Three electrons on a sphere around a monopole

Three electrons move on a continuous sphere of radius R = 8 bohr, pierced evenly by three flux quanta (all Landau levels, no Zeeman term). In units of R and ħ²/mR², and with kinetic momenta π, H = Σ½πᵢ² + ΣV over three pairs, with V = 8/r along the chord r. E is the lowest level with S = 1/2, L = 5/2.

Bounds are rounded outwards (lower ones down, upper ones up). Gaps come from the printed numbers.

Shells l = 3/2, 5/2, 7/2, 9/2, … have energies 0.75, 3.25, 6.75, 11.25, … This symmetry first occurs in the configuration (3/2)³, and has 1, 4, 4, 3, 2, 8, 2, … multiplets at kinetic energies 2.25, 4.75, 7.25, 8.25, 9.75, 10.75, 12.75, … So r ≤ 2 gives E ≥ 2.25 + 3 × 4 = 14.25.

In Legendre polynomials 1/r = ΣPₖ and r = 4/3 − (4/5)P₁ − (4/21)P₂ − (4/45)P₃ − … By exchange symmetry and angular momentum J, that state and the first of some other symmetries have these numbers of pairs.
pair | J | ⟨1/r⟩ = ⟨P₀⟩ + ⟨P₁⟩ + … | ⟨r⟩ | S = 1/2, L = 5/2 | S = 3/2, L = 3/2 | S = 1/2, L = 3/2 | S = 1/2, L = 7/2
(3/2)², antisymmetric | 0 | 1 − 3/5 + 1/5 − 1/35 = 4/7 | 16/9 | 0 | 1/2 | 5/4 | 0
(3/2)², antisymmetric | 2 | 1 − 3/25 − 3/25 − 1/175 = 132/175 | 2288/1575 | 3/2 | 5/2 | 1/4 | 3/2
(3/2)², symmetric | 1 | 1 − 11/25 + 1/25 + 3/175 = 108/175 | 176/105 | 7/10 | 0 | 9/20 | 0
(3/2)², symmetric | 3 | 1 + 9/25 + 1/25 + 1/1225 = 1716/1225 | 2288/2205 | 4/5 | 0 | 21/20 | 3/2
For S = 1/2, L = 5/2, first order is 2.25 + 8 × (1.1314 + 0.4320 + 1.1207), so E ≤ 23.723. Bazley's V ≥ Π(ΠV⁻¹Π)⁻¹Π, with Π projecting on this configuration, puts 1/⟨r⟩ for ⟨1/r⟩, giving 2.25 + 8 × (1.0326 + 0.4176 + 0.7710) ≈ 20.020, but the untouched levels start at 4.75, so only that much is proved.

Projecting V + c on all products under a kinetic cut leaves the others above cut − 3c. For example 1/(V + 5.8) ≈ 0.0816 − 0.0297P₁ − 0.0143P₂ − 0.00829P₃ − … Against Rayleigh–Ritz there, relative to the Coulomb shift 17.0:
cut | multiplets | c | lower | upper | gap | time
7.25 | 5 | 0 | 7.250 | 19.828 | 74% | 30 ms
10.75 | 14 | 0 | 10.750 | 19.374 | 51% | 40 ms
16.75 | 39 | 0 | 16.750 | 19.238 | 15% | 0.16 s
24.25 | 81 | 1.6 | 19.2303 | 19.2336 | 0.019% | 0.40 s
36.75 | 174 | 5.8 | 19.2311 | 19.2329 | 0.011% | 3.2 s
At the last cut c = 0 would give 19.2307. Altogether 19.2311 ≤ E ≤ 19.2329. In the trial state's main configurations, the projected (and trial) state has weight 0.576 (0.574) in (3/2)³, 0.361 (0.362) in (3/2)²(5/2), 0.021 (0.021) in (3/2)²(7/2), 0.021 (0.021) in (3/2)(5/2)² and 0.010 (0.010) in (5/2)³, and its pairs average P₁ ≈ −0.320 (−0.320), P₂ ≈ −0.075 (−0.075) and P₃ ≈ 0.048 (0.048).

The same method encloses those other symmetries' lowest levels.
symmetry | first in | first order | lowest level | against E
S = 3/2, L = 3/2 | (3/2)³ | 2.25 + 8 × (0.2857 + 1.8857) ≈ 19.621 | [18.3944, 18.3955] | 0.8356 to 0.8385 below
S = 1/2, L = 3/2 | (3/2)³ | 2.25 + 8 × (0.7143 + 0.1886 + 0.2777 + 1.4709) ≈ 23.462 | [18.9088, 18.9117] | 0.3194 to 0.3241 below
S = 1/2, L = 7/2 | (3/2)³ | 2.25 + 8 × (1.1314 + 2.1012) ≈ 28.111 | [20.2640, 20.2671] | 1.0311 to 1.0360 above